Density-matrix bounds for HCCBO as the B–O bond stretches, (8e, 8o)

The model geometry is linear, with these bond lengths in Å: B–O 1.21; B–C1 1.49; C1–C2 1.21; C2–H 1.07. From there B–O is set to r = 1, 1.21, 1.5, 1.8, 2.1 and 2.4 Å, the pieces moving rigidly. At each point H is the Coulomb Hamiltonian of 8 electrons in the 8 natural orbitals of a ¹A₁ CASSCF/cc-pVDZ solution, with 9 inner orbitals (7 a₁, 1 b₁, 1 b₂) kept full. This finite model is defined by its integrals in double precision, and its lower bounds say nothing about the continuum.

Orbitals at 1.21 Å (C2v labels; main atomic weights):
1 (a₁): σ(B–C1); C1 2p 38%, B 2s 23%, C1 2s 20%
2 (a₁): σ(B–O); O 2p 70%, B 2p 15%
3 (b₁), 4 (b₂): π(B–O); O 2p 75%, B 2p 23%
5 (b₁), 6 (b₂): π*(B–O); B 2p 62%, O 2p 21%, non-valence 14%
7 (a₁): σ*(B–O, B–C1); B 2s 50%, O 2p 11%, non-valence 16%
8 (a₁): σ*(B–C1); B 2p 36%, C1 2s 20%, C1 2p 14%, non-valence 14%

E(r) is H's lowest singlet eigenvalue, in millihartree (mEh) from −175.867 hartree. The correlation energy will mean its depth below the restricted Hartree–Fock solution of H that is reached from Φ, the closed-shell determinant of these orbitals with most weight in that state. How do the lower bounds hold up along this path, and do MP2 or coupled cluster fall below them?

Energy bounds are rounded outwards (lower ones down, upper ones up), and MP2, CCSD and CCSD(T) energies towards E. The bounds' gaps, and the percentages that follow, come from the printed numbers.

⟨H⟩ is linear in the one- and two-electron density matrices (the moments), so its minimum under conditions that every state obeys is a lower bound, here certified in interval arithmetic. The minimizing moments are called the optimum. With annihilators a, occupations n = a†a and their total N, ⟨B†B⟩ ≥ 0 for any linear combination B of monomials aa (D), a†a† (Q) or a†a (G). For aaa (T1) or a†aa (T2), the three-electron terms cancel in ⟨B†B + BB†⟩ ≥ 0. The moments are spin-invariant, and obey the sum rules ⟨X(N − 8)⟩ = ⟨XS_z⟩ = 0 for X = 1 or a†a.

Full CI gives the trial state Ψ (¹A₁), which is numerically exact, so the gaps below are the lower bounds' own slack.
r | natural occupations | weight of Φ | correlation energy | E ≤
1 Å | 1.99 1.99 1.97 1.97 0.03 0.03 0.02 0.01 | 0.96 | 107 | −10.075
1.21 Å | 1.99 1.98 1.96 1.96 0.04 0.04 0.02 0.01 | 0.94 | 130 | −130.303
1.5 Å | 1.99 1.95 1.94 1.94 0.06 0.06 0.05 0.01 | 0.91 | 161 | −55.677
1.8 Å | 1.99 1.91 1.91 1.91 0.10 0.09 0.09 0.01 | 0.87 | 183 | 63.03
2.1 Å | 1.99 1.87 1.87 1.82 0.19 0.13 0.13 0.01 | 0.79 | 168 | 157.38
2.4 Å | 1.99 1.74 1.74 1.63 0.38 0.26 0.26 0.01 | 0.60 | 130 | 215.29

Lower bounds, with each gap as a share of the correlation energy:
r | DQ | DQG | DQG+T1 | DQG+T1+T2
1 Å | −472 (432%) | −16.12 (5.6%) | −12.69 (2.4%) | −10.390 (0.29%)
1.21 Å | −753 (479%) | −137.88 (5.8%) | −133.99 (2.8%) | −130.883 (0.45%)
1.5 Å | −922 (538%) | −66.99 (7.0%) | −61.83 (3.8%) | −56.929 (0.78%)
1.8 Å | −1036 (601%) | 46.10 (9.3%) | 52.70 (5.6%) | 60.47 (1.4%)
2.1 Å | −1167 (788%) | 133.8 (14%) | 141.78 (9.3%) | 152.67 (2.8%)
2.4 Å | −1310 (1173%) | 189.8 (20%) | 197.78 (13%) | 209.38 (4.5%)
mean seconds | 0.2 | 0.3 | 0.5 | 2.8

Next is the DQG optimum, uncertified. An eigenvalue is the least value of a condition's mean square over B with coefficients of norm 1 (– if above −10⁻⁵). At 2.4 Å another singlet is so close that the optimum may resemble a mixture of states.
r | DQG gap | largest difference from Ψ's occupations | T1 eigenvalue | T2 eigenvalue | gap closed by T1
1 Å | 6.045 | 0.0027 | −0.0035 | −0.0047 | 57%
1.21 Å | 7.577 | 0.0045 | −0.0045 | −0.0059 | 51%
1.5 Å | 11.313 | 0.0086 | −0.0072 | −0.0095 | 46%
1.8 Å | 16.93 | 0.016 | −0.011 | −0.015 | 39%
2.1 Å | 23.58 | 0.028 | −0.018 | −0.026 | 34%
2.4 Å | 25.49 | 0.023 | −0.032 | −0.055 | 31%

At 1.21 Å, Ψ has the leading weights |22220000⟩ 0.943, |22111100⟩ 0.013, |22022000⟩ 0.0092 (digits are occupations of that point's natural orbitals, in order). The DQG optimum violates T1, for example on orbitals 1 [σ(B–C1)], 2 [σ(B–O)], 7 [σ*(B–O, B–C1)] and 8 [σ*(B–C1)]. Take B₁ = a₈↑a₇↑a₂↑ and B₂ = a₈↑a₇↑a₁↑ (braces are anticommutators).
rounded mean of | Ψ | DQG
{B₁†, B₁} = n₂↑n₇↑n₈↑ + (1−n₂↑)(1−n₇↑)(1−n₈↑) = 1 − n₂↑ − n₇↑ − n₈↑ + n₂↑n₇↑ + n₂↑n₈↑ + n₇↑n₈↑ | 0.0010 | 0.0001
{B₂†, B₂} = n₁↑n₇↑n₈↑ + (1−n₁↑)(1−n₇↑)(1−n₈↑) | 0.0004 | 0.0001
{B₁†, B₂} = [n₇↑n₈↑ − (1−n₇↑)(1−n₈↑)]a†₂↑a₁↑ = −(1 − n₇↑ − n₈↑)a†₂↑a₁↑ | 0.0005 | 0.0015
In the last column the cross term's size exceeds the Cauchy–Schwarz limit √(0.0001×0.0001) = 0.0001. For B = B₁ − B₂, ⟨B†B + BB†⟩ = 0.0001 + 0.0001 − 2×0.0015 = −0.0028, against 0.0004 in Ψ. Alone, this 2×2 block gives E ≥ −137.60, closing 3.7% of the gap.

That optimum also violates T2, for example on orbitals 1 [σ(B–C1)], 3 [π(B–O)], 7 [σ*(B–O, B–C1)] and 8 [σ*(B–C1)]. Take B₁ = a†₃↓a₇↑a₁↓ and B₂ = a†₃↓a₈↑a₁↓.
rounded mean of | Ψ | DQG
{B₁†, B₁} = n₁↓(1−n₃↓)n₇↑ + (1−n₁↓)n₃↓(1−n₇↑) = n₃↓ − n₁↓n₃↓ + n₁↓n₇↑ − n₃↓n₇↑ | 0.0066 | 0.0048
{B₂†, B₂} = n₁↓(1−n₃↓)n₈↑ + (1−n₁↓)n₃↓(1−n₈↑) | 0.0021 | −0.0003
{B₁†, B₂} = [n₁↓(1−n₃↓) − (1−n₁↓)n₃↓]a†₇↑a₈↑ = (n₁↓ − n₃↓)a†₇↑a₈↑ | 0.0029 | 0.0022
The last column's −0.0003 for B₂ is already impossible, and the cross term makes it worse. For B = B₁ − 2B₂, ⟨B†B + BB†⟩ = 0.0048 − 4×0.0003 − 4×0.0022 = −0.0052, against 0.0034 in Ψ. Alone, this 2×2 block gives E ≥ −137.85, closing 0.4% of the gap.

At 2.4 Å, where the DQG gap is largest in mEh, Ψ has the leading weights |22220000⟩ 0.597, |22111010⟩ 0.055, |21211100⟩ 0.055. The DQG optimum violates T1, for example on orbitals 2 [O 2pπ], 4 [σ(B–O)] and 5 [σ*(B–O)]. Take B₁ = a₄↑a₂↓a₂↑ and B₂ = a₅↓a₅↑a₄↑.
rounded mean of | Ψ | DQG
{B₁†, B₁} = n₂↑n₂↓n₄↑ + (1−n₂↑)(1−n₂↓)(1−n₄↑) = 1 − n₂↑ − n₂↓ − n₄↑ + n₂↑n₂↓ + n₂↑n₄↑ + n₂↓n₄↑ | 0.690 | 0.688
{B₂†, B₂} = n₄↑n₅↑n₅↓ + (1−n₄↑)(1−n₅↑)(1−n₅↓) | 0.012 | −0.003
{B₁†, B₂} = [n₄↑ + (1−n₄↑)]a†₂↑a†₂↓a₅↓a₅↑ = a†₂↑a†₂↓a₅↓a₅↑ | −0.048 | −0.075
The last column's −0.003 for B₂ is already impossible, and the cross term makes it worse. For B = B₁ + 6B₂, ⟨B†B + BB†⟩ = 0.688 − 36×0.003 − 12×0.075 = −0.320, against 0.546 in Ψ. Alone, this 2×2 block gives E ≥ 190.0, closing 0.8% of the gap.

That optimum also violates T2, for example on orbitals 3 [O 2pπ], 5 [σ*(B–O)] and 7 [π*(B–O)]. Take B₁ = a†₃↓a₇↑a₅↑ and B₂ = a†₅↓a₇↑a₃↑.
rounded mean of | Ψ | DQG
{B₁†, B₁} = (1−n₃↓)n₅↑n₇↑ + n₃↓(1−n₅↑)(1−n₇↑) = n₃↓ − n₃↓n₅↑ − n₃↓n₇↑ + n₅↑n₇↑ | 0.688 | 0.689
{B₂†, B₂} = n₃↑(1−n₅↓)n₇↑ + (1−n₃↑)n₅↓(1−n₇↑) | 0.007 | 0.002
{B₁†, B₂} = −[n₇↑ + (1−n₇↑)]a†₅↑a†₅↓a₃↓a₃↑ = −a†₅↑a†₅↓a₃↓a₃↑ | 0.048 | 0.075
In the last column the cross term's size exceeds the Cauchy–Schwarz limit √(0.689×0.002) = 0.037. For B = B₁ − 7B₂, ⟨B†B + BB†⟩ = 0.689 + 49×0.002 − 14×0.075 = −0.263, against 0.359 in Ψ. Alone, this 2×2 block gains next to nothing.

MP2, CCSD (iterated from the CISD amplitudes) and CCSD(T) are floating-point values for the same H, on the restricted Hartree–Fock solution that Φ relaxes to. A value below a lower bound is marked with the first rung that shows it. A ? means that the printed bounds do not decide. Unmarked values lie above E.
r | HOMO–LUMO gap (hartree) | MP2 | CCSD | CCSD(T)
1 Å | 1.23 | −2.1 | −9.38 | −9.61
1.21 Å | 1.00 | −126.2 | −128.71 | −129.36
1.5 Å | 0.78 | −60.1 < DQG+T1+T2 | −51.1 | −53.90
1.8 Å | 0.63 | 71.6 | 73.3 | 64.51
2.1 Å | 0.53 | 248.6 | 169.8 | 154.4 ?
2.4 Å | 0.45 | 317.0 | 219.7 | 209.2 < DQG+T1+T2
MP2 is below this H's exact energy at 1.5 Å, by at least −56.929 − (−60.1) = 3.171 mEh (2.0% of the correlation energy). CCSD(T) is below this H's exact energy at 2.4 Å, by at least 209.38 − 209.2 = 0.18 mEh (0.14% of the correlation energy).

One point's lower bound and another's upper bound enclose E(2.4 Å) − E(1.21 Å), which the trial energies put at 345.593.
conditions | at least | at most | width over that
DQG | 189.8 − (−130.303) = 320.103 | 215.29 − (−137.88) = 353.17 | 9.6%
DQG+T1 | 197.78 − (−130.303) = 328.083 | 215.29 − (−133.99) = 349.28 | 6.1%
DQG+T1+T2 | 209.38 − (−130.303) = 339.683 | 215.29 − (−130.883) = 346.173 | 1.9%
DQG proves that 1.21 Å is the lowest of these points in this orbital space, whereas DQ cannot rule out 1 Å, 1.5 Å, 1.8 Å, 2.1 Å or 2.4 Å.